Raising a lower bound one operator at a time: 7 electrons in 6 orbitals of CrN₂⁻

CrN₂⁻, linear at the metal. It lies along z. Bond lengths in Å: Cr–N2, Cr–N3 1.60. We keep 7 electrons in 6 localized ROHF/def2-SVP orbitals of the doublet, and freeze the other 32. Filled in the mean field: 1 = π(Cr–N2), 2 = π′(Cr–N2), 3 = π(Cr–N3). Half filled: 4 = dδ(Cr). Empty: 5 = πy*(N2–Cr–N3), 6 = πx*(N2–Cr–N3).

Let a_p and b_p remove an up and a down electron from orbital p, and E_pq = a_p†a_q + b_p†b_q. Then H = Σ h_pq E_pq + ½ Σ (pq|rs) (E_pq E_rs − δ_qr E_ps) is defined by these rounded integrals, with h_pq = h_qp and (pq|rs) = (qp|rs) = (rs|pq). Any others are set to zero. That can drop small repulsion integrals. With that and the rounding, this H is only a model of the active space. Energies are in millihartree.
h11 = −2437, h22 = −2425, h33 = −2107, h44 = −2922, h55 = −2301, h66 = −2231, h13 = −4, h15 = 209, h16 = −1, h23 = 311, h25 = 1, h26 = 185, h35 = 4, h36 = −414, h56 = −1
(11|11) = 470, (11|22) = 435, (11|33) = 268, (11|44) = 423, (11|55) = 408, (11|66) = 387, (22|22) = 470, (22|33) = 275, (22|44) = 423, (22|55) = 387, (22|66) = 408, (33|33) = 470, (33|44) = 423, (33|55) = 387, (33|66) = 408, (44|44) = 829, (44|55) = 499, (44|66) = 499, (55|55) = 474, (55|66) = 445, (66|66) = 474
(12|12) = 18, (13|13) = 2, (14|14) = 10, (15|15) = 123, (16|16) = 9, (23|23) = 29, (24|24) = 10, (25|25) = 9, (26|26) = 123, (34|34) = 10, (35|35) = 9, (36|36) = 123, (45|45) = 14, (46|46) = 14, (56|56) = 15
(11|15) = 42, (11|23) = −30, (11|26) = 33, (11|36) = 85, (22|15) = 33, (22|23) = −30, (22|26) = 42, (22|36) = 93, (33|15) = −85, (33|23) = −30, (33|26) = −93, (33|36) = −42, (44|13) = 2, (44|15) = −150, (44|23) = −108, (44|26) = −150, (44|36) = 150, (55|15) = −41, (55|23) = −42, (55|26) = −39, (55|36) = 39, (66|15) = −39, (66|23) = −44, (66|26) = −41, (66|36) = 41
(12|16) = 4, (12|25) = 4, (12|35) = 4, (12|56) = 11, (13|16) = 3, (13|25) = 3, (13|35) = −3, (14|45) = −11, (15|23) = 36, (15|26) = 105, (15|36) = −11, (16|25) = 9, (23|26) = 43, (23|36) = −43, (24|34) = −7, (24|46) = −11, (26|36) = −14, (34|46) = 11

E₀ is the lowest energy of this finite-basis H for N↑ = 4 up and N↓ = 3 down electrons. Write u_p = a_p†a_p and d_p = b_p†b_p for the occupations. ⟨H⟩ is linear in the moments, the expectation values of normal-ordered products, which make up the reduced density matrices (RDMs). As H is real, we can take the state to be real, so that a product and its adjoint have the same moment. Minimizing ⟨H⟩ over all values of the moments that meet a chosen set of necessary conditions is a semidefinite program, and gives a lower bound (the variational 2-RDM method, or bootstrap).

The N-representability conditions that we impose are:
- Sum rules: ⟨(N↑ − 4)X⟩ = ⟨(N↓ − 3)X⟩ = 0, where X is 1, a_p†a_q or b_p†b_q.
- Box bounds: a product of occupations has a moment between 0 and 1, and any other moment is within ±0.5.
- ⟨A†A⟩ ≥ 0 for each single operator A that is a product of one or two creators or annihilators.
- The square O†O has ⟨O†O⟩ ≥ 0 for every real combination O of the operators in a chosen basis, so that their moment matrix ⟨A†B⟩ is positive semidefinite. It has a block for each way of changing N↑ and N↓: a†a (with b†b and 1), a†b, b†a, aa, ba, bb, a†a†, a†b†, b†b†, a, b, a† and b†. Complete blocks give the P (pair), Q (hole pair) and G (particle–hole) conditions.

This H is small enough to diagonalize, so we do that first. To make a trial state, we take the main kets of the exact lowest state, and optimize and round their amplitudes. This trial state, which we don't normalize, gives an upper bound. In its kets, pq creates the singlet pair a_p†b_q† + a_q†b_p†, pp creates a_p†b_p†, and a lone p creates a_p†.
ψ = 50|11 22 33 4⟩ − 8|11 22 66 4⟩ − 7|22 33 55 4⟩ − 6|11 33 66 4⟩ − 4|15 26 33 4⟩ + 3|14 22 33 5⟩ − 2|11 22 34 6⟩ − |11 33 46 2⟩ + |12 33 56 4⟩ + |15 22 66 4⟩ + |15 23 66 4⟩ − |15 33 66 4⟩ − |22 36 55 4⟩ + |22 55 66 4⟩ − |26 33 55 4⟩ + |33 55 66 4⟩
Its energy is U ≈ −9217.661, and its correlation energy, counted from its first ket, is 90. The orbitals hold 1.92, 1.94, 1.95, 1.00, 0.08 and 0.11 electrons. By the gap we mean U minus the lower bound, and by a gain or loss a rise or fall of the lower bound. We also solve with complete blocks beforehand, and use that bound and E₀ to judge our progress and decide when to stop.

We start from the 212 operators that come nearest to annihilating ψ, and add 9 by a quick search that, after each solve, takes the candidate with the highest estimated gain per operator. That gives this basis:
Block a†a: all but the constant, u2, u3, a5†a2, a5†a3, a5†a4, a6†a1, a6†a3, a6†a4, d1, d2, d3, b4†b1, b4†b2, b4†b3, b5†b2, b5†b3, b6†b1 and b6†b3
Block a†b: all but a5†b1, a5†b2, a5†b3, a6†b1, a6†b2 and a6†b3
Block b†a: all but b4†a1, b4†a2, b4†a3, b4†a4, b5†a1, b5†a2, b5†a3, b5†a4, b6†a1, b6†a2, b6†a3 and b6†a4
Block aa: all but a2a1, a3a1, a4a1, a3a2, a4a2 and a4a3
Block ba: all but b1a1, b2a1, b3a1, b1a2, b2a2, b3a2, b1a3, b2a3, b3a3, b1a4, b2a4 and b3a4
Block bb: all but b2b1, b3b1 and b3b2
Block a†a†: all but a1†a6†, a3†a5† and a5†a6†
Block a†b†: all but a5†b4†, a5†b5†, a5†b6† and a6†b5†
Block b†b†: all but b4†b5†, b4†b6† and b5†b6†
Block a: a5, a6
Block b: b4, b5, b6
Block a†: all but a5† and a6†
Block b†: b1†, b2†, b3†
The bound is then −9358.3.

At each step we look for single operators or small groups that would rule out the current minimizer, and shortlist them, mainly by cheap estimates that use ψ. We try each candidate by solving again, and keep the one that raises the bound most per operator. Those that we show or work through are picked afterwards: the winner, and a sample that favours large gains and violations. Choices are made before rounding, and ties or very near ties are broken arbitrarily. Gains, losses and computed bounds follow from the rounded gaps, so a very small gain or loss shows as zero. Moments, matrix entries, weights and other diagnostics are each rounded from unrounded values, so they can disagree in the last digits, or show as zero when small. Numbers are computed in floating point unless they are called proved. Proved bounds are rounded outwards, and the windows between them come from the printed numbers, as do percentages. By the minimizer we mean the optimal moments, taken near their analytic centre if they aren't unique.

The dual solution is a certificate: it writes ⟨H⟩ as the bound plus nonnegative terms, such as weighted squares. A term's slack is its value in ψ, so the slacks add up to the gap and show where the bound, or ψ, falls short. In a tight certificate, an operator's square can therefore have a large weight only if the operator nearly annihilates ψ. A certificate's split into squares isn't unique, so squares that we quote in different places can come from different splits.

Step 1. The gap is 140.6. We try 26 candidates, and show 8.
(a) The minimizer has ⟨a2†b2†b5a5⟩ = −0.5 (0.00 in ψ; coefficient 18 in ⟨H⟩, counting every term with this moment) and ⟨a3†b3†b5a5⟩ = −0.5 (0.00 in ψ; coefficient 18 in ⟨H⟩). For A = a2†b2†, B = a5†b5† and C = a3†b3†,
⟨A†A⟩ = 1 − ⟨u2⟩ − ⟨d2⟩ + ⟨u2d2⟩ = 0.04
⟨A†B⟩ = ⟨a2†b2†b5a5⟩ = −0.5, ⟨B†B⟩ = 1 − ⟨u5⟩ − ⟨d5⟩ + ⟨u5d5⟩ = 0.62
⟨A†C⟩ = ⟨a2†b2†b3a3⟩ = 0.01, ⟨B†C⟩ = ⟨a3†b3†b5a5⟩ = −0.5, ⟨C†C⟩ = 1 − ⟨u3⟩ − ⟨d3⟩ + ⟨u3d3⟩ = 0.15
So O = A + 0.9B + 0.8C has ⟨O†O⟩ = −1.0, against 0.82 in ψ.
Adding a5†b5† gains 27.6.
(b) The minimizer has ⟨d3b1†b5⟩ = 0.25 (0.01 in ψ; coefficient −164 in ⟨H⟩) and ⟨d3⟩ = 0.68 (0.97 in ψ). For A = b1†b5, B = d3, C = u1 and D = a6†a2,
⟨A†A⟩ = ⟨d5⟩ − ⟨d1d5⟩ = 0.19
⟨A†B⟩ = ⟨d3b1†b5⟩ = 0.247, ⟨B†B⟩ = ⟨d3⟩ = 0.68
⟨A†C⟩ = ⟨u1b1†b5⟩ = 0.075, ⟨B†C⟩ = ⟨u1d3⟩ = 0.66, ⟨C†C⟩ = ⟨u1⟩ = 0.85
⟨A†D⟩ = ⟨a2†b1†b5a6⟩ = −0.21, ⟨B†D⟩ = ⟨d3a2†a6⟩ = 0.12, ⟨C†D⟩ = ⟨u1a2†a6⟩ = −0.01, ⟨D†D⟩ = ⟨u2⟩ − ⟨u2u6⟩ = 0.78
So O = A − 0.9B + 0.6C + 0.4D has ⟨O†O⟩ = −0.16, against 0.21 in ψ.
Adding d3 gains 37.4.
Gains from other candidates: a6†a1 → 7.8; b4†b1 → 8.0; b5†b2 → 16.0; a5†b1 → 18.0; b4†a4, b5†a1 and b6†a2 → 22.6; b3a3 → 13.3.
We keep d3, which counts the down electrons in π(Cr–N3). To see why u1 and d3 go together, note that u1|11 22 33 4⟩ = d3|11 22 33 4⟩. So this ket of ψ is annihilated by u1 − d3. Its square averages to 0.063 in ψ, against 1.0 for u1 alone. The new certificate has d3 in the square of a1†a5 − 0.92 d3 + 0.83 u1 + 0.73 b1†b5 + …, with weight 92.

Step 2. The gap is 103.2. We try 29 candidates, and show 8.
Slack in each block or other part of the certificate, leaving out any that rounds to zero: box bounds 45, single operators 1, a†a 27, a†b 3, ba 2, bb 1, a†a† 2, a†b† 21, b†b† 1.
Terms with most slack, taking at most one from each block: the square of a1†a5 + 0.92 b1†b5 − 0.89 d4 + 0.79 b2†b6 + … with weight 135 has 13; the square of a3†b3† + 0.38 a6†b6† + 0.19 a2†b2† − 0.14 a6†b3† + … with weight 326 has 12.
(a) The minimizer has ⟨a2†b2†b5a5⟩ = −0.5 (0.00 in ψ; coefficient 18 in ⟨H⟩), ⟨u2⟩ = 0.91, ⟨d5⟩ = 0.10, ⟨u2u5⟩ = 0.18 and ⟨d2d5⟩ = 0.09. For O = b2†b5 + 0.5 a5†a2,
⟨O†O⟩ = [⟨d5⟩ − ⟨d2d5⟩] + 0.25[⟨u2⟩ − ⟨u2u5⟩] + ⟨a2†b2†b5a5⟩ = 0.01 + 0.18 − 0.50 = −0.31, against 0.24 in ψ.
Adding a5†a2 would constrain ⟨a2†b2†b5a5⟩ and ⟨a2†b1†b6a5⟩, whose box-bound terms have slack 9 + 9 = 18. It gains 16.8.
(b) The minimizer has ⟨a2†b2†b5a5⟩ = −0.5 (0.00 in ψ; coefficient 18 in ⟨H⟩) and ⟨a3†b3†b5a5⟩ = −0.5 (0.00 in ψ; coefficient 18 in ⟨H⟩). For A = a2†b2†, B = a3†b3† and C = a5†b5†,
⟨A†A⟩ = 1 − ⟨u2⟩ − ⟨d2⟩ + ⟨u2d2⟩ = 0.02
⟨A†B⟩ = ⟨a2†b2†b3a3⟩ = 0.03, ⟨B†B⟩ = 1 − ⟨u3⟩ − ⟨d3⟩ + ⟨u3d3⟩ = 0.11
⟨A†C⟩ = ⟨a2†b2†b5a5⟩ = −0.5, ⟨B†C⟩ = ⟨a3†b3†b5a5⟩ = −0.5, ⟨C†C⟩ = 1 − ⟨u5⟩ − ⟨d5⟩ + ⟨u5d5⟩ = 0.75
So O = A + 0.8B + 0.8C has ⟨O†O⟩ = −0.82, against 0.66 in ψ.
Adding a5†b5† would constrain ⟨a2†b2†b5a5⟩ and ⟨a3†b3†b5a5⟩, whose box-bound terms have slack 9 + 9 = 18. It gains 21.6.
Gains from other candidates: a5†a4 → 6.4; a6†a3 → 14.3; b6†b1 → 6.0; a5†b1 → 15.4; b1a4 → 5.9; a5†b4† → 9.1.
We keep a5†b5†, which puts a pair into πy*(N2–Cr–N3). Note that a1†b1†|22 33 55 4⟩ = a5†b5†|11 22 33 4⟩. These kets have amplitudes −7 and 50 in ψ, so they cancel in a1†b1† + 0.14 a5†b5†. Its square averages to 0.0012 in ψ, against 0.020 for a1†b1† alone. The new certificate has a5†b5† in the square of a1†b1† + 0.49 a4†b4† + 0.44 a2†b2† + 0.44 a3†b3† + 0.24 a5†b5† + …, with weight 86, and its cross terms with a5†b5† supply all of the coefficient 18 of ⟨a3†b3†b5a5⟩ in ⟨H⟩.

Step 3. The gap is 81.6. We try 29 candidates, and show 14.
(a) The minimizer has ⟨a1†b2†b5a6⟩ = −0.5 (−0.02 in ψ; coefficient 18 in ⟨H⟩), ⟨u1⟩ = 0.92, ⟨u6⟩ = 0.14, ⟨d2⟩ = 0.92, ⟨d5⟩ = 0.09, ⟨u1d2⟩ = 0.85 and ⟨u6d5⟩ = 0.08. For O = a1†b2† + 0.5 a6†b5†,
⟨O†O⟩ = [1 − ⟨u1⟩ − ⟨d2⟩ + ⟨u1d2⟩] + 0.25[1 − ⟨u6⟩ − ⟨d5⟩ + ⟨u6d5⟩] + ⟨a1†b2†b5a6⟩ = 0.01 + 0.21 − 0.50 = −0.28, against 0.22 in ψ.
Adding a6†b5† gains 14.1.
(b) The minimizer has ⟨a2†b1†b5a6⟩ = −0.219 (−0.09 in ψ; coefficient 210 in ⟨H⟩), ⟨u2d5⟩ = 0.068 (0.03 in ψ), ⟨d1⟩ = 0.91, ⟨d5⟩ = 0.094 and ⟨u6d1⟩ = 0.11. For O = a2†b5 − 0.3 a6†b1,
⟨O†O⟩ = [⟨d5⟩ − ⟨u2d5⟩] + 0.09[⟨d1⟩ − ⟨u6d1⟩] + 0.6⟨a2†b1†b5a6⟩ = 0.026 + 0.072 − 0.131 = −0.033, against 0.038 in ψ.
Adding a6†b1 gains 2.9.
Gains from other candidates: u2 → 12.8; a5†a2 → 7.7; a6†a3 → 13.1; b6†b1 → 5.9; b6†b3 → 13.0; a5†b1 → 13.8; a6†b2 → 7.6; b2a1 → 6.1; b2a1 and b1a2 → 16.0; b1a2 → 6.8; a5†b4† → 9.2; a5†b6† → 11.6.
We keep a6†b5†, which puts a pair into πy*(N2–Cr–N3) and πx*(N2–Cr–N3). Note that a2†b1†|15 26 33 4⟩ = a6†b5†|11 22 33 4⟩. These kets have amplitudes −4 and 50 in ψ, so they cancel in a2†b1† + 0.08 a6†b5†. Its square averages to 0.0021 in ψ, against 0.011 for a2†b1† alone. The new certificate has a6†b5† in the square of a2†b1† + 0.46 a2†b5† + 0.39 a1†b2† + 0.15 a6†b5† + …, with weight 154, and its cross terms with a6†b5† supply all of the coefficient 18 of ⟨a1†b2†b5a6⟩ in ⟨H⟩.

Step 4. The gap is 67.5. We try 25 candidates, and show 11.
Slack by part: box bounds 19, a†a 21, a†b 3, ba 2, bb 1, a†a† 2, a†b† 18, b†b† 2.
Terms with most slack: the square of a3†b3† + 0.36 a6†b6† + 0.17 a2†b2† − 0.15 a6†b3† + … with weight 343 has 11; the square of a1†a5 − 0.91 d4 + 0.89 b1†b5 + 0.81 b2†b6 + … with weight 124 has 11; 22(0.5 − ⟨a4†b1†b4a5⟩) has 10.
(a) The minimizer has ⟨a3†b3†b6a6⟩ = −0.300 (−0.15 in ψ; coefficient 246 in ⟨H⟩), ⟨u5a3†a6⟩ = 0.067 (0.00 in ψ; coefficient 78 in ⟨H⟩), ⟨u5⟩ = 0.21, ⟨u6⟩ = 0.126, ⟨d3⟩ = 0.86, ⟨u3u6⟩ = 0.043, ⟨d3d6⟩ = 0.01 and ⟨u5b3†b6⟩ = 0.04. For O = a3†a6 − 0.3 u5 + 0.3 b6†b3,
⟨O†O⟩ = [⟨u6⟩ − ⟨u3u6⟩] + 0.09⟨u5⟩ + 0.09[⟨d3⟩ − ⟨d3d6⟩] − 0.6⟨u5a3†a6⟩ + 0.6⟨a3†b3†b6a6⟩ − 0.18⟨u5b3†b6⟩ = 0.083 + 0.019 + 0.077 − 0.040 − 0.180 − 0.007 = −0.048, against 0.024 in ψ.
Adding b6†b3 gains 12.5.
(b) The minimizer has ⟨u3⟩ = 0.88, ⟨d6⟩ = 0.073 and ⟨d3d6⟩ = 0.009. For O = b3†b6 + 0.3 a6†a3,
⟨O†O⟩ = [⟨d6⟩ − ⟨d3d6⟩] + 0.09[⟨u3⟩ − ⟨u3u6⟩] + 0.6⟨a3†b3†b6a6⟩ = 0.064 + 0.075 − 0.180 = −0.041, against 0.021 in ψ.
Adding a6†a3 gains 13.4.
(c) The minimizer has ⟨a2†b1†b6a5⟩ = −0.5 (−0.02 in ψ; coefficient 18 in ⟨H⟩), ⟨d1⟩ = 0.92, ⟨u2d6⟩ = 0.04 and ⟨u5d1⟩ = 0.15. For O = a2†b6 − 0.5 a5†b1,
⟨O†O⟩ = [⟨d6⟩ − ⟨u2d6⟩] + 0.25[⟨d1⟩ − ⟨u5d1⟩] + ⟨a2†b1†b6a5⟩ = 0.03 + 0.19 − 0.50 = −0.28, against 0.23 in ψ.
Adding a5†b1 gains 13.3.
Gains from other candidates: a5†a4 → 6.3; b4†b1 → 5.6; b4†a4 and b6†a2 → 14.0; b6†a2 → 5.0; b1a2 → 5.5; b3a3 → 3.6; a5†b4† → 9.3; a5†b6† → 10.4.
We keep a6†a3, which moves an electron from π(Cr–N3) to πx*(N2–Cr–N3). Note that b3†b6|11 22 66 4⟩ = a6†a3|11 22 33 4⟩. These kets have amplitudes −8 and 50 in ψ, so they cancel in b3†b6 + 0.16 a6†a3. Its square averages to 0.0020 in ψ, against 0.025 for b3†b6 alone. The new certificate has a6†a3 in the square of b3†b6 + 0.63 a3†a6 + 0.41 d4 + 0.27 a6†a3 + …, with weight 161, and its cross terms with a6†a3 supply 88 of the coefficient 246 of ⟨a3†b3†b6a6⟩ in ⟨H⟩.

Step 5. The gap is 54.1. We try 25 candidates, and show 11.
(a) The minimizer has ⟨a2†b1†b6a5⟩ = −0.5 (−0.02 in ψ; coefficient 18 in ⟨H⟩), ⟨a4†b1†b4a5⟩ = 0.5 (0.05 in ψ; coefficient −22 in ⟨H⟩), ⟨d1⟩ = 0.93, ⟨d4⟩ = 0.09, ⟨d6⟩ = 0.07, ⟨u2d6⟩ = 0.04, ⟨u4d4⟩ = 0.05, ⟨u5d1⟩ = 0.11 and ⟨a2†b4†b6a4⟩ = 0.01. For O = a2†b6 − a4†b4 − 0.8 a5†b1,
⟨O†O⟩ = [⟨d6⟩ − ⟨u2d6⟩] + [⟨d4⟩ − ⟨u4d4⟩] + 0.64[⟨d1⟩ − ⟨u5d1⟩] + 2⟨a2†b4†b6a4⟩ + 1.6⟨a2†b1†b6a5⟩ − 1.6⟨a4†b1†b4a5⟩ = 0.03 + 0.04 + 0.52 + 0.02 − 0.80 − 0.80 = −0.99, against 0.51 in ψ.
Adding a5†b1 gains 14.4.
(b) The minimizer has ⟨d4d6⟩ = 0.051 (0.00 in ψ), ⟨d2d4⟩ = 0.061 (0.00 in ψ), ⟨d2d6⟩ = 0.000 (0.026 in ψ), ⟨u4⟩ = 0.960, ⟨d2⟩ = 0.930, ⟨d4⟩ = 0.092, ⟨d6⟩ = 0.068, ⟨u4d2⟩ = 0.922, ⟨u4d4⟩ = 0.052 and ⟨u4d6⟩ = 0.055. For O = d6 − 0.9 u4 + 0.9 d2 − 0.6 d4,
⟨O†O⟩ = ⟨d6⟩ + 0.81⟨u4⟩ + 0.81⟨d2⟩ + 0.36⟨d4⟩ − 1.8⟨u4d6⟩ + 1.8⟨d2d6⟩ − 1.2⟨d4d6⟩ − 1.62⟨u4d2⟩ + 1.08⟨u4d4⟩ − 1.08⟨d2d4⟩ = 1.632 (diagonal) − 1.664 (cross terms) = −0.032, against 0.027 in ψ.
Adding d2 gains 3.4.
Gains from other candidates: the constant → 3.9; a5†a2 → 7.5; a5†a4 → 6.0; b6†b1 → 6.7; b4†a4 and b6†a2 → 14.8; a5†a6† → 1.9; a5†b4† → 9.3; a5†b6† → 10.2; b5†b6† → 1.3.
We keep a5†b1, which moves an electron from π(Cr–N2) to πy*(N2–Cr–N3) and flips its spin.

In tables, O combines the new operators, and perhaps some already in the basis, so that its square has a negative average at the minimizer.

Step 6. The gap is 39.7. We try 29 candidates, and show 8.
The off-diagonal moments that lower the minimizer's energy most, relative to ψ, are ⟨b1†b5⟩ = −0.04 (0.01 in ψ; coefficient 418 in ⟨H⟩), ⟨a3†a6⟩ = 0.063 (0.041 in ψ; coefficient −828 in ⟨H⟩) and ⟨a3†b3†b6a6⟩ = −0.22 (−0.15 in ψ; coefficient 246 in ⟨H⟩).
add | O | ⟨O†O⟩ | in ψ | gain
u2 | b1†b5 + 0.5 u2 − 0.4 u4 + 0.2 a5†a1 + 0.2 b6†b2 + 0.1 a6†a2 | −0.014 | 0.035 | 9.5
a5†a2 | b1†b6 − 0.9 a1†a6 + 0.3 a5†a2 | −0.055 | 0.055 | 1.4
a5†b2 | a1†b6 − 0.2 a5†b2 | −0.020 | 0.012 | 0.7
a6†b2 | a4†b4 − 0.8 a1†b5 + 0.4 a5†b1 + 0.3 a6†b2 | −0.061 | 0.12 | 1.9
b4†a4, b5†a1, b6†a2 | b1†a5 + 0.6 b2†a6 + 0.3 b4†a4 − 0.2 b5†a1 − 0.2 b6†a2 | −0.11 | 0.072 | 2.5
b2a1, b1a2 | b6a5 + 0.8 b5a6 + 0.3 b2a1 + 0.2 b1a2 | −0.023 | 0.048 | 0.4
b3a3 | b6a6 + 0.6 b5a3 − 0.4 b3a6 + 0.3 b3a3 − 0.3 b5a6 | −0.0068 | 0.048 | 0.1
a5†b6† | a1†b2† + 0.8 a2†b1† + 0.3 a5†b6† + 0.2 a6†b5† | −0.059 | 0.042 | 3.5
We keep u2, which counts the up electrons in π′(Cr–N2). Note that u2|11 22 33 4⟩ = d3|11 22 33 4⟩. So this ket of ψ is annihilated by u2 − d3. Its square averages to 0.055 in ψ, against 1.0 for u2 alone. The new certificate has u2 in the square of a1†a5 + 0.9 b1†b5 + 0.82 a2†a6 − 0.52 d3 + 0.51 u2 + …, with weight 151, and its cross terms with u2 supply 126 of the coefficient 370 of ⟨a2†a6⟩ in ⟨H⟩.

Step 7. The gap is 30.2. We try 30 candidates, and show 10.
Terms with most slack: the square of a1†a5 + 0.95 a2†a6 + 0.93 b1†b5 − 0.91 d4 + … with weight 148 has 6; the square of a3†b3† + 0.4 a2†b2† + 0.29 a6†b6† + 0.25 a4†b4† + … with weight 242 has 2.6; the square of a4†b4 − 0.71 a2†b6 + 0.34 a5†b1 − 0.27 a1†b5 + … with weight 36 has 2.1.
(a) The minimizer has ⟨a4†b1†b4a5⟩ = 0.17 (0.05 in ψ; coefficient −22 in ⟨H⟩) and ⟨a4†b2†b4a6⟩ = 0.13 (0.02 in ψ; coefficient −22 in ⟨H⟩). For A = a4†b4, B = a2†b6, C = a5†b1 and D = a6†b2,
⟨A†A⟩ = ⟨d4⟩ − ⟨u4d4⟩ = 0.034
⟨A†B⟩ = −⟨a2†b4†b6a4⟩ = −0.020, ⟨B†B⟩ = ⟨d6⟩ − ⟨u2d6⟩ = 0.024
⟨A†C⟩ = −⟨a4†b1†b4a5⟩ = −0.166, ⟨B†C⟩ = −⟨a2†b1†b6a5⟩ = 0.119, ⟨C†C⟩ = ⟨d1⟩ − ⟨u5d1⟩ = 0.87
⟨A†D⟩ = −⟨a4†b2†b4a6⟩ = −0.126, ⟨B†D⟩ = −⟨a2†b2†b6a6⟩ = 0.135, ⟨C†D⟩ = −⟨a5†b2†b1a6⟩ = 0.00, ⟨D†D⟩ = ⟨d2⟩ − ⟨u6d2⟩ = 0.91
So O = A − 0.9B + 0.3C + 0.3D has ⟨O†O⟩ = −0.063, against 0.080 in ψ.
Adding a6†b2 gains 2.0.
(b) The minimizer has ⟨a3†b3†b6a6⟩ = −0.212 (−0.15 in ψ; coefficient 246 in ⟨H⟩), ⟨u5a3†a6⟩ = 0.035 (0.004 in ψ; coefficient 78 in ⟨H⟩), ⟨u5⟩ = 0.12, ⟨u6⟩ = 0.077, ⟨d3⟩ = 0.92, ⟨u3u6⟩ = 0.034, ⟨d3d6⟩ = 0.00 and ⟨u5b3†b6⟩ = 0.01. For O = a3†a6 − 0.3 u5 + 0.2 b6†b3,
⟨O†O⟩ = [⟨u6⟩ − ⟨u3u6⟩] + 0.09⟨u5⟩ + 0.04[⟨d3⟩ − ⟨d3d6⟩] − 0.6⟨u5a3†a6⟩ + 0.4⟨a3†b3†b6a6⟩ − 0.12⟨u5b3†b6⟩ = 0.0430 + 0.0108 + 0.0368 − 0.0210 − 0.0848 − 0.0012 = −0.0164, against 0.0063 in ψ.
Adding b6†b3 gains 4.5.
Gains from other candidates: a5†a2 → 0.6; b6†b1 → 0.3; b4†a4 and b5†a1 → 1.2; b4†a4, b5†a1 and b6†a2 → 2.3; b4†a4 and b6†a2 → 1.3; b2a1 → 0.1; b3a3 → 0.6; a5†b6† → 2.8.
We keep b6†b3, which moves an electron from π(Cr–N3) to πx*(N2–Cr–N3).

Step 8. The gap is 25.68. We try 29 candidates, and show 10.
(a) The minimizer has ⟨a4†b1†b4a5⟩ = 0.167 (0.05 in ψ; coefficient −22 in ⟨H⟩), ⟨u4d4⟩ = 0.029 (0.000 in ψ), ⟨a4†b2†b4a6⟩ = 0.125 (0.02 in ψ; coefficient −22 in ⟨H⟩), ⟨d1⟩ = 0.95, ⟨d2⟩ = 0.95, ⟨d4⟩ = 0.062, ⟨u5d1⟩ = 0.07, ⟨u6d2⟩ = 0.05 and ⟨a5†b2†b1a6⟩ = 0.00. For O = a4†b4 + 0.2 a5†b1 + 0.1 a6†b2,
⟨O†O⟩ = [⟨d4⟩ − ⟨u4d4⟩] + 0.04[⟨d1⟩ − ⟨u5d1⟩] + 0.01[⟨d2⟩ − ⟨u6d2⟩] − 0.4⟨a4†b1†b4a5⟩ − 0.2⟨a4†b2†b4a6⟩ − 0.04⟨a5†b2†b1a6⟩ = 0.0330 + 0.0352 + 0.0090 − 0.0668 − 0.0250 + 0.0000 = −0.0146, against 0.027 in ψ.
Adding a6†b2 gains 2.08.
(b) The minimizer has ⟨a2†b1†b6a5⟩ = −0.12 (−0.02 in ψ; coefficient 18 in ⟨H⟩) and ⟨u1d2⟩ = 0.90 (0.94 in ψ). For A = a1†b2†, B = a2†b1†, C = a5†b6† and D = a6†b5†,
⟨A†A⟩ = 1 − ⟨u1⟩ − ⟨d2⟩ + ⟨u1d2⟩ = 0.013
⟨A†B⟩ = ⟨a1†b2†b1a2⟩ = 0.012, ⟨B†B⟩ = 1 − ⟨u2⟩ − ⟨d1⟩ + ⟨u2d1⟩ = 0.015
⟨A†C⟩ = ⟨a1†b2†b6a5⟩ = −0.141, ⟨B†C⟩ = ⟨a2†b1†b6a5⟩ = −0.121, ⟨C†C⟩ = 1 − ⟨u5⟩ − ⟨d6⟩ + ⟨u5d6⟩ = 0.89
⟨A†D⟩ = ⟨a1†b2†b5a6⟩ = −0.10, ⟨B†D⟩ = ⟨a2†b1†b5a6⟩ = −0.11, ⟨C†D⟩ = ⟨a5†b6†b5a6⟩ = 0.00, ⟨D†D⟩ = 1 − ⟨u6⟩ − ⟨d5⟩ + ⟨u6d5⟩ = 0.89
So O = A + 0.8B + 0.3C + 0.2D has ⟨O†O⟩ = −0.060, against 0.042 in ψ.
Adding a5†b6† gains 2.70.
Gains from other candidates: u3 → 1.94; a6†a1 → 0.27; b6†b1 → 0.22; b4†a4, b5†a1 and b6†a2 → 2.47; b4†a4 and b6†a2 → 1.12; b6†a2 → 0.05; b3a3 → 0.22; a5†b4† → 1.08.
We keep a5†b6†, which puts a pair into πy*(N2–Cr–N3) and πx*(N2–Cr–N3).

Step 9. The gap is 22.98. We try 30 candidates, and show 7.
Off the diagonal, the energy is lowered most by ⟨a3†b3†b6a6⟩ = −0.20 (−0.15 in ψ; coefficient 246 in ⟨H⟩), ⟨b1†b5⟩ = −0.019 (0.009 in ψ; coefficient 418 in ⟨H⟩), ⟨a2†b2†b6a6⟩ = −0.136 (−0.110 in ψ; coefficient 246 in ⟨H⟩) and ⟨b2†b6⟩ = 0.015 (0.029 in ψ; coefficient 370 in ⟨H⟩).
add | O | ⟨O†O⟩ | in ψ | gain
1 | d4 + 0.7 d3 + 0.5 u2 − 0.4 b2†b3 − 0.3 b3†b2 − 1.2 | −0.011 | 0.030 | 2.50
u3 | u3 − d3 − 0.9 d4 + 0.4 u5 | −0.046 | 0.011 | 2.50
b5†b2 | b1†b6 − 0.1 b5†b2 | −0.0028 | 0.0038 | 0.10
a6†b2 | a4†b4 − 0.8 a2†b6 + 0.2 a5†b1 + 0.2 a6†b2 | −0.045 | 0.025 | 1.14
b2a2, b3a3 | b6a6 + 0.2 b3a3 + 0.1 b2a2 | −0.017 | 0.0077 | 1.87
b3a3 | b6a6 + 0.3 b4a4 − 0.3 b3a6 + 0.2 b3a3 | −0.0071 | 0.019 | 0.25
a5†b4† | a4†b1† − 0.2 a5†b4† | −0.028 | 0.020 | 1.06
We keep the constant.

Step 10. The gap is 20.48. We try 30 candidates, and show 7.
(a) The minimizer has ⟨d3d6⟩ = 0.004 (0.031 in ψ), ⟨d3⟩ = 0.941 (0.973 in ψ), ⟨d5d6⟩ = 0.025 (0.009 in ψ), ⟨d1⟩ = 0.947, ⟨d5⟩ = 0.053, ⟨d6⟩ = 0.052, ⟨d1d3⟩ = 0.929, ⟨d1d5⟩ = 0, ⟨d1d6⟩ = 0.046 and ⟨d3d5⟩ = 0.023. For O = d1 − d3 − 0.9 d6 + 0.7 d5,
⟨O†O⟩ = ⟨d1⟩ + ⟨d3⟩ + 0.81⟨d6⟩ + 0.49⟨d5⟩ − 2⟨d1d3⟩ − 1.8⟨d1d6⟩ + 1.4⟨d1d5⟩ + 1.8⟨d3d6⟩ − 1.4⟨d3d5⟩ − 1.26⟨d5d6⟩ = 1.956 (diagonal) − 1.997 (cross terms) = −0.041, against 0.038 in ψ.
Adding d1 gains 1.48.
(b) The minimizer has ⟨a3†b3†b6a6⟩ = −0.196 (−0.15 in ψ; coefficient 246 in ⟨H⟩), ⟨a4†b3†b4a6⟩ = −0.109 (−0.04 in ψ; coefficient 22 in ⟨H⟩), ⟨d4⟩ = 0.060, ⟨u3d6⟩ = 0.016, ⟨u4d4⟩ = 0.032, ⟨u6d3⟩ = 0.02 and ⟨a3†b4†b6a4⟩ = −0.008. For O = a3†b6 + 0.5 a4†b4 − 0.3 a6†b3,
⟨O†O⟩ = [⟨d6⟩ − ⟨u3d6⟩] + 0.25[⟨d4⟩ − ⟨u4d4⟩] + 0.09[⟨d3⟩ − ⟨u6d3⟩] − ⟨a3†b4†b6a4⟩ + 0.6⟨a3†b3†b6a6⟩ + 0.3⟨a4†b3†b4a6⟩ = 0.0360 + 0.0070 + 0.0829 + 0.0080 − 0.1176 − 0.0327 = −0.0164, against 0.017 in ψ.
Adding a6†b3 gains 0.74.
Gains from other candidates: d2 → 1.48; b1a1, b2a2 and b3a3 → 1.37; b2a2 and b3a3 → 1.15; a5†b4† → 1.10; b5†b6† → 0.29.
We keep d1, which counts the down electrons in π(Cr–N2).

Steps 11 to 15, showing only what we keep:
step | gap | add | O | ⟨O†O⟩ | in ψ | gain
11 | 19.00 | a6†b3 | a3†b6 + 0.6 a4†b4 − 0.3 a6†b3 | −0.033 | 0.017 | 1.05
12 | 17.95 | a6†b2 | a4†b4 − 0.8 a2†b6 + 0.2 a5†b1 + 0.2 a6†b2 | −0.035 | 0.025 | 1.03
13 | 16.92 | a5†a6† | a1†a2† + 0.1 a5†a6† | −0.0069 | 0.0015 | 0.48
14 | 16.44 | a1†a6† | a2†a5† + 0.8 a1†a6† | −0.018 | 0.0037 | 0.87
15 | 15.57 | a5†b4† | a4†b1† − 0.1 a5†b4† | −0.011 | 0.0020 | 0.29

With 15 operators added, the bound is −9232.94 and the gap is 15.28. We stop here, because little is left to gain in this way.

Gains from completing one block: a†a → 0.48; a†b → 0.42; b†a → 0.15; aa → 0.00; ba → 0.82; bb → 0.00; a†a† → 0.02; b†b† → 0.17.
Completing every block, which gives all of P, Q and G, would leave a gap of 13.49. Adding the T1 and T2 conditions as well, ⟨O†O + OO†⟩ ≥ 0 for every cubic O, would leave 2.692.

The sum-of-squares certificate for the conditions that we chose, rounded to rational numbers and verified in exact arithmetic, proves E₀ ≥ −9232.95. These are some of its main squares:
weight | operator | slack
226 | a3†b3† − 0.28 a3†b6† − 0.27 a6†b3† + 0.25 a2†b2† + … | 0.8
188 | b1†b5 + 0.78 a1†a5 − 0.67 d4 + 0.63 a2†a6 + … | 3.1
162 | a3†a6 + 0.74 b3†b6 + 0.51 u4 − 0.55 + … | 2.3
144 | a1†b1† + 0.19 a1†b5† + 0.16 a5†b5† + 0.11 a2†b2† + … | 0.5
113 | b2†b6 + 0.67 a2†a6 + 0.49 a1†a5 − 0.37 d4 + … | 1.2
105 | u4 + 0.73 u1 + 0.64 u5 − 2.8 + … | 0.6
Since a3†b6† puts an electron into the nearly full π(Cr–N3), it nearly annihilates ψ, and its square averages to only 0.0018 there.

With the trial state, we have proved −9232.95 ≤ E₀ ≤ −9217.66, a window of 15.29, or 17% of ψ's correlation energy. Our earlier diagonalization gave E₀ ≈ −9219.71, so the lower bound is off by 13.24 and the upper by 2.05.